Rydberg blockade on a king's graph with vacancies (12 atoms), at detuning Δ = 2

12 atoms sit on a square grid of spacing 1 (dots are empty):
  1  2  3  4  5
  6  7  .  .  8
  9 10 11  . 12
A radius of 1.6 blockades 20 pairs: 1–2, 1–6, 1–7, 2–3, 2–6, 2–7, 3–4, 3–7, 4–5, 4–8, 5–8, 6–7, 6–9, 6–10, 7–9, 7–10, 7–11, 8–12, 9–10, 10–11. No such pair may be doubly excited. In units of half the Rabi frequency, H = −Σ σˣᵢ − Δk on the allowed configurations, where k counts excited atoms and Δ = 2. Bound the lowest energy E₀.

Bounds, including those on Hψ/ψ, ⟨k⟩ and the cliques' levels, are rounded outwards (lower ones down, upper ones up). Widths come from the printed bounds.

Keeping the blockade only inside the cliques {1,2,6,7}, {3}, {4,5,8}, {9}, {10,11}, {12} enlarges the space, which can only lower the energy. Each clique is then a superatom whose drive grows as √size, with lowest level −(2 + √(4 + 4×4))/2 > −3.237, −(2 + √(4 + 4×3))/2 = −3, −(2 + √(4 + 4×2))/2 > −2.733 and −(2 + √(4 + 4×1))/2 > −2.415, so E₀ ≥ −3.237 − 3 − 2.733 − 3×2.415 = −16.215.

Off-diagonal elements are ≤ 0, so E₀ ≥ min Hψ/ψ for any ψ > 0 (Barta). The N(k) configurations with k excitations leave at most F(k) atoms free to be excited. Take ψ = 1.36ᵏ. Then Hψ/ψ (last column) is lowest for an excited set that leaves the most free:
k | N | such a set | its free atoms | F | −k/1.36 − 2k − 1.36F ≥
0 | 1 | {} | {1…12} | 12 | −16.32
1 | 12 | {12} | {1…7,9,10,11} | 10 | −16.34
2 | 46 | {5,12} | {1,2,3,6,7,9,10,11} | 8 | −16.36
3 | 69 | {1,9,11} | {3,4,5,8,12} | 5 | −15.01
4 | 45 | {1,3,5,12} | {9,10,11} | 3 | −15.03
5 | 12 | {1,3,5,9,11} | {12} | 1 | −15.04
6 | 1 | {1,3,5,9,11,12} | {} | 0 | −16.42
So this ψ gives E₀ ≥ −16.42. From above, ψ = 3.3ᵏ weights the rows by N×10.89ᵏ, mostly k = 3 (2.1%), k = 4 (14.9%), k = 5 (43.4%) and k = 6 (39.4%). The unrounded weights give ⟨k⟩ ≥ 5.198, so E₀ ≤ −(2 + 2/3.3)⟨k⟩ ≤ −13.54.

Now let ψ be any function of k. Barta gives E₀ ≥ −15.29 if every ratio r(k) = ψ(k+1)/ψ(k) has F(k)r(k) ≤ 15.29 − 2k − k/r(k−1). Rounding each down:
  r(0) = 15.29/12 → 1.274
  r(1) = (15.29 − 2 − 1/1.274)/10 → 1.25
  r(2) = (15.29 − 4 − 2/1.25)/8 → 1.211
  r(3) = (15.29 − 6 − 3/1.211)/5 → 1.362
  r(4) = (15.29 − 8 − 4/1.362)/3 → 1.451
  r(5) = (15.29 − 10 − 5/1.451)/1 → 1.844
and finally 15.29 − 12 − 6/1.844 ≈ 0.036 ≥ 0. This is a tridiagonal eigenproblem with squared off-diagonals (k+1)F(k) = 12, 20, 24, 20, 15, 6. Rayleigh's upper bound replaces F(k) by its mean (k+1)N(k+1)/N(k), giving 12, 2²×46/12 ≈ 15.3, 3²×69/46 ≈ 13.5, 4²×45/69 ≈ 10.4, 5²×12/45 ≈ 6.67, 6²×1/12 ≈ 3.00.

Or each excited atom brings its own factor:
atoms | neighbours | factor | true occupation ≈
12 | 12: {8} | 2.13 | 0.85
5 | 5: {4,8} | 2.05 | 0.84
11 | 11: {7,10} | 2.13 | 0.85
1 | 1: {2,6,7} | 2.05 | 0.84
3 | 3: {2,4,7} | 2.08 | 0.84
4 | 4: {3,5,8} | 0.59 | 0.004
8 | 8: {4,5,12} | 0.34 | 0.003
9 | 9: {6,7,10} | 2.1 | 0.84
2 | 2: {1,3,6,7} | 0.57 | 0.004
10 | 10: {6,7,9,11} | 0.34 | 0.003
6 | 6: {1,2,7,9,10} | 0.34 | 0.003
7 | 7: {1,2,3,6,9,10,11} | 0.15 | <0.0001
Of the 186 configurations, none is worse than the first of these three:
  {1,3,5,9,11,12} excited, none free: −12 − 2/2.05 − 1/2.08 − 1/2.1 − 2/2.13 ≥ −14.872
  none excited, all free: −2×2.05 − 0.57 − 2.08 − 0.59 − 3×0.34 − 0.15 − 2.1 − 2×2.13 ≥ −14.870
  {12} excited, {1…7,9,10,11} free: −2 − 1/2.13 − 2×2.05 − 0.57 − 2.08 − 0.59 − 2×0.34 − 0.15 − 2.1 − 2.13 ≥ −14.870
So E₀ ≥ −14.872, against −16.42 with one factor.

Barta's and Rayleigh's bounds, each optimized separately, with parameters counted after symmetry and widths relative to the 2.5279 that driving provably gains below −12:
  ψ(k), from the two tridiagonal eigenvalues (6 parameters): [−15.2823, −13.6030], 66%
  a factor per excited atom (12 parameters): [−14.8699, −14.5257], 14%
  × a function of k (17 parameters): [−14.6587, −14.5264], 5.2%
  × a factor per free atom (24 parameters, 0.1 s): [−14.5354, −14.5279], 0.30%
  × pair factors at distance 2 in the blockade graph (37 parameters, 0.2 s): [−14.5314, −14.5279], 0.14%
  eigenvector (all 186 configurations): [−14.5280, −14.5279]

Elsewhere ψ(k) gives [−2.70, −2.47] at Δ = −4, [−8.08, −6.41] at Δ = 0 and [−120.31, −120.15] at Δ = 20. For large Δ the ends approach −6Δ − 6/Δ and −6Δ − 3.00/Δ.